Forces and potentials from energy bounds for ¹A₁′, ³E′ and ¹E′ in two electrons on four charges 3/2 (centred triangle, R = 1.5 bohr)

Two electrons move in the continuum around fixed point charges: X(2), X(3) and X(4) form an equilateral triangle, at a distance R from X(1) at its centre, where R = 1.5. In atomic units Ĥ = h₁ + h₂ + 1/r₁₂, with h = −∇²/2 − (3/2)/r_X(1) − (3/2)/r_X(2) − (3/2)/r_X(3) − (3/2)/r_X(4). Energies omit the Coulomb energy among the centres, 3·(9/4)/1.5 + 3·(9/4)/2.598 ≈ 7.098. The point group is D3h, with X(1) at (0, 0, 0), X(2) at (1.50, 0, 0), X(3) at (−0.75, 1.30, 0) and X(4) at (−0.75, −1.30, 0). In each of the sectors ¹A₁′ (totally symmetric), ³E′ (transforming like x) and ¹E′, the levels are E₀ ≤ E₁ ≤ …, with each multiplet counted once. What does an enclosure of E₀ prove about the exact state?

Bounds are rounded outwards (lower ones and ρ down, upper ones up), and the factor 2λ + 2c − s is rounded up. Relative widths come from the printed numbers.

Certified lower bounds on the levels of h include −4.153 (1a₁′), −3.159 (1e′), −2.524 (2a₁′) and −1.940 (2e′). Their sums bound the levels of Ĥ, as the repulsion is positive. Bazley's projection, 1/r₁₂ ≥ (Q r₁₂ Q)⁻¹ with Q spanned by the pairs of 35 orbitals, restores part of it:

sector | some low configurations without repulsion | Bazley's E₀ ≥ | Bazley's E₁ ≥
¹A₁′ | (1a₁′)² −8.306, 1a₁′ 2a₁′ −6.677, (1e′)² −6.318 | −7.479 | −6.011
³E′ | 1a₁′ 1e′ −7.312, 1a₁′ 2e′ −6.093, 1e′ 2a₁′ −5.683 | −6.781 | −5.609
¹E′ | 1a₁′ 1e′ −7.312, (1e′)² −6.318, 1a₁′ 2e′ −6.093 | −6.619 | −5.778

A normalized ψ of K correlated Gaussians has λ = ⟨Ĥ⟩ and r = (Ĥ − λ)ψ. Even with half its kinetic energy, h is certified to stay above −5.6. So with T the electrons' kinetic energy and any s > 0, Ĥ + c ≥ (T + s)/2 for c = 11.2 + s/2. Given ρ ≤ E₁ and μ ≥ ⟨r|(Ĥ + c)⁻¹|r⟩, the weighted Temple inequality bounds λ − E₀ by ε = μ(ρ + c)/(ρ − λ). Where Bazley's bound on E₀ is closer, ε is the distance to that. The part χ of ψ orthogonal to the exact state lies above ρ and has ⟨χ|Ĥ − E₀|χ⟩ ≤ ε, so ‖χ‖² ≤ b = ε/(ρ − λ) and ⟨χ|T|χ⟩ ≤ τ = 2ε + (2λ + 2c − s)b. By hydrogen's inequality ⟨χ|1/r|χ⟩ ≤ ‖χ‖‖∇χ‖, its 1/r₁₂ is at most √(bτ), and its Σ1/r over both electrons twice that. For an operator A ≥ 0, √⟨A⟩ obeys the triangle inequality, so the exact mean lies between the two values (√⟨ψ|A|ψ⟩ ± √⟨χ|A|χ⟩)², once the larger is divided by 1 − b. Each step is rounded outwards, with μ covering the rounding of λ, and each ± has one more unit in its last digit for the rounding of the root before it. Each Σ1/r is averaged over equivalent centres.

¹A₁′ has ρ = −6.011, s = 2 and c = 12.2. Some smaller bases give:

K | λ | μ | ε | b | τ | √(T in ψ) ± √τ | exact T
16 | −7.4344 | 0.00501 | 0.0218 | 0.0154 | 0.160 | 1.510 ± 0.401 | [1.2, 3.8]
32 | −7.43608 | 0.000803 | 0.00349 | 0.00245 | 0.0255 | 1.511 ± 0.161 | [1.82, 2.81]
64 | −7.436368 | 6.50×10⁻⁵ | 0.000283 | 0.000199 | 0.00207 | 1.5111 ± 0.0456 | [2.14, 2.43]

At K = 128 (73 s), λ = −7.4363904 and μ = 5.85×10⁻⁶. Rounding up, ε = 0.0000255, b = 0.0000255/1.4253904 = 1.79×10⁻⁵, τ = 2·0.0000255 + 7.53·1.79×10⁻⁵ = 0.000186 and √(bτ) = 5.78×10⁻⁵.

A | mean in ψ | its root ± √(bound in χ) | exact mean | relative width
T | 2.28349 | 1.5111 ± 0.0138 | [2.241, 2.326] | 3.7%
1/r₁₂ | 0.772138 | 0.87871 ± 0.00762 | [0.758, 0.786] | 3.6%
Σ1/r_X(1) | 2.65473 | 1.6293 ± 0.0109 | [2.619, 2.691] | 2.7%
Σ1/r_X(2) | 1.44665 | 1.2028 ± 0.0109 | [1.420, 1.474] | 3.7%

³E′ has ρ = −5.609, s = 2 and c = 12.2. Some smaller bases give:

K | λ | μ | ε | b | τ | √(T in ψ) ± √τ | exact T
16 | −6.7658 | 0.00897 | 0.0152 | 0.0132 | 0.148 | 1.682 ± 0.386 | [1.6, 4.4]
32 | −6.76927 | 0.00144 | 0.00819 | 0.00706 | 0.0791 | 1.683 ± 0.283 | [1.9, 3.9]
64 | −6.76979 | 0.000183 | 0.00104 | 0.000896 | 0.0101 | 1.683 ± 0.102 | [2.49, 3.19]

At K = 128 (70 s), λ = −6.769850 and μ = 2.54×10⁻⁵. Rounding up, ε = 0.000145, b = 0.000145/1.160850 = 0.000125, τ = 2·0.000145 + 8.87·0.000125 = 0.00140 and √(bτ) = 0.000419.

A | mean in ψ | its root ± √(bound in χ) | exact mean | relative width
T | 2.83335 | 1.6833 ± 0.0376 | [2.70, 2.97] | 9.5%
1/r₁₂ | 0.52024 | 0.7213 ± 0.0206 | [0.490, 0.551] | 12%
Σ1/r_X(1) | 2.11153 | 1.4531 ± 0.0291 | [2.02, 2.20] | 8.5%
Σ1/r_X(2) | 1.54581 | 1.2433 ± 0.0291 | [1.47, 1.62] | 9.7%

¹E′ has ρ = −5.778, s = 2 and c = 12.2. Some smaller bases give:

K | λ | μ | ε | b | τ | √(T in ψ) ± √τ | exact T
16 | −6.5827 | 0.0116 | 0.0363 | 0.0452 | 0.491 | 1.702 ± 0.702 | [1.0, 6.1]
32 | −6.5871 | 0.00199 | 0.0158 | 0.0196 | 0.213 | 1.703 ± 0.463 | [1.5, 4.8]
64 | −6.58785 | 0.000263 | 0.00209 | 0.00259 | 0.0281 | 1.703 ± 0.169 | [2.3, 3.6]

At K = 128 (70 s), λ = −6.587942 and μ = 2.73×10⁻⁵. Rounding up, ε = 0.000217, b = 0.000217/0.809942 = 0.000268, τ = 2·0.000217 + 9.23·0.000268 = 0.00291 and √(bτ) = 0.000884.

A | mean in ψ | its root ± √(bound in χ) | exact mean | relative width
T | 2.90006 | 1.7030 ± 0.0541 | [2.71, 3.09] | 13%
1/r₁₂ | 0.64420 | 0.8026 ± 0.0299 | [0.597, 0.694] | 15%
Σ1/r_X(1) | 2.17648 | 1.4753 ± 0.0422 | [2.05, 2.31] | 12%
Σ1/r_X(2) | 1.52611 | 1.2354 ± 0.0422 | [1.42, 1.64] | 14%

The total energy E is E₀ ∈ [λ − ε, λ] plus the centres' own [7.0980, 7.0981]. The virial theorem gives the force on a uniform stretch, −R dE/dR = E + ⟨T⟩:

state | E | E + ⟨T⟩ | dE/dR | the frame tends to
¹A₁′ | [−0.3385, −0.3382] | [1.9025, 1.9878] | [−1.326, −1.268] | expand
³E′ | [0.3280, 0.3283] | [3.0280, 3.2983] | [−2.20, −2.01] | expand
¹E′ | [0.5098, 0.5102] | [3.2198, 3.6002] | [−2.41, −2.14] | expand

The exact means are ordered (with overlapping ones in braces) as follows.
T: ¹A₁′ < {³E′, ¹E′}
1/r₁₂: ³E′ < ¹E′ < ¹A₁′
Σ1/r_X(1): {³E′, ¹E′} < ¹A₁′
Σ1/r_X(2): {¹A₁′, ¹E′, ³E′}